The second electron miniband of a GaAs/AlGaAs superlattice with five layers in 17.9 nm

At zero in-plane momentum, an electron's envelope u(z) has H = −(d/dz) p (d/dz) + V, with p = (38.1/m) meV nm² for a relative mass m. These model layers repeat without end:

layer | material | d (nm) | V (meV) | m
1 | Al0.4Ga0.6As | 1.5 | 330 | 0.1
2 | GaAs | 7 | 0 | 0.067
3 | Al0.1Ga0.9As | 1.2 | 85 | 0.075
4 | Al0.4Ga0.6As | 1.2 | 330 | 0.1
5 | GaAs | 7 | 0 | 0.067

Enclose miniband 2 for all Bloch vectors, in meV.

All bounds are rounded outwards (lower ones down, upper ones up). Widths, gaps and percentages come from the printed bounds.

A free (Neumann) cut lets u jump, so it can only lower the levels. A hard (Dirichlet) one forces u = 0, and can only raise them. Neither leaves any dependence on the Bloch vector. Cutting all five interfaces leaves boxes with levels V + p(jπ/d)², from j = 0 if free and j = 1 if hard. Here p ≈ 381.00, 568.66, 508.00, 381.00, 568.66 and pπ²/d² ≈ 1671.3, 114.54, 3481.8, 2611.3, 114.54. Rounded outwards, the free levels start 0, 0, 85 and the hard ones 115, 115, 459.

Cutting through the middles of layers 1 and 4 leaves two wells.

between layers | lowest free levels ≥ | lowest hard levels ≤
1 and 4 | 36.2, 150.0 | 58.9, 236.4
4 and 1 | 36.4, 166.6 | 73.1, 295.4

Sorted, these put miniband 2 in [36.4, 73.1] and miniband 3 above 150.0, which proves a gap between them.

Each level is certified by a count. A layer's solution with end values u and w gives ⟨H − E⟩ = a(u² + w²) − 2buw, where q = √(|E − V|/p), a = pq cot qd and b = pq/sin qd (hyperbolic if E < V). Adding these forms gives an exact Schur complement, a cyclic matrix in which neighbouring interfaces couple by −b (the last by +b if u is antiperiodic). So the levels below E number Σ ⌊qd/π⌋, over layers with E > V, plus that matrix's negative pivots (Wittrick–Williams).

By Floquet theory the bottom of miniband 2 is the second antiperiodic level. At E = 50.8, with p and q unrounded in the later columns:

layer | E − V | q | qd | a | b
1 | −279.2 | 0.8560 | 1.284 | 380.32 | 195.63
2 | 50.8 | 0.2989 | 2.092 | −97.63 | 196.01
3 | −34.2 | 0.2595 | 0.311 | 436.93 | 416.57
4 | −279.2 | 0.8560 | 1.027 | 422.04 | 267.84
5 | 50.8 | 0.2989 | 2.092 | −97.63 | 196.01

From the interface before layer 1, the diagonal is 282.69, 282.69, 339.30, 858.97, 324.41 and the corner entry 196.01. These rounded entries have pivots 283, 147, 78.5, −1352, 0.80, of the same signs as the exact ones, so the count is 0 + 1 = 1 and the bottom is above 50.8.

The top of miniband 2 is the second periodic level. At E = 65.6:

layer | E − V | q | qd | a | b
1 | −264.4 | 0.8330 | 1.250 | 374.21 | 198.23
2 | 65.6 | 0.3396 | 2.378 | −201.56 | 279.16
3 | −19.4 | 0.1954 | 0.235 | 431.07 | 419.48
4 | −264.4 | 0.8330 | 1.000 | 416.82 | 270.20
5 | 65.6 | 0.3396 | 2.378 | −201.56 | 279.16

From the interface before layer 1, the diagonal is 172.65, 172.65, 229.51, 847.89, 215.26 and the corner entry −279.16. These rounded entries have pivots 173, −54.9, 1648, 741, −3.8, of the same signs as the exact ones, so the count is 0 + 2 = 2 and the top is below 65.6.

Bisecting on the same count gives the levels for each choice of cut:

cut at | bottom ≥ | top ≤ | excess over the last row's width | time
every interface | 0 | 115 | 682% | –
every barrier | 36.4 | 73.1 | 150% | 0.2 s
middle of layer 1 only | 48.4 | 66.0 | 20% | 59 ms on average
middle of layer 2 only | 46 | 151 | 614% | –
middle of layer 3 only | 50.6 | 70.6 | 36% | –
middle of layer 4 only | 47.9 | 67.4 | 33% | –
middle of layer 5 only | 50 | 157 | 628% | –
no cut | 50.83 | 65.53 | – | 33 ms

The free cut in layer 4 loses about 2.9 at the bottom. Adding γu² just after it and subtracting γu² just before it changes nothing in the uncut crystal, but makes the bound 50.09 at γ = 110, 50.83 at γ = 220 and 49.57 at γ = 450 meV nm. These γ are chosen from the uncut crystal's edge state, as about half, once and twice its p(du/dz)/u ≈ 223 there.

With no cut, the bottom is also at most 50.84 and the top at least 65.52, so the width lies in [14.68, 14.70]. Miniband 1 ends in [45.58, 45.59], so the gap below lies in [5.24, 5.26]. Miniband 3 starts in [156.64, 156.65], so the gap above lies in [91.11, 91.13].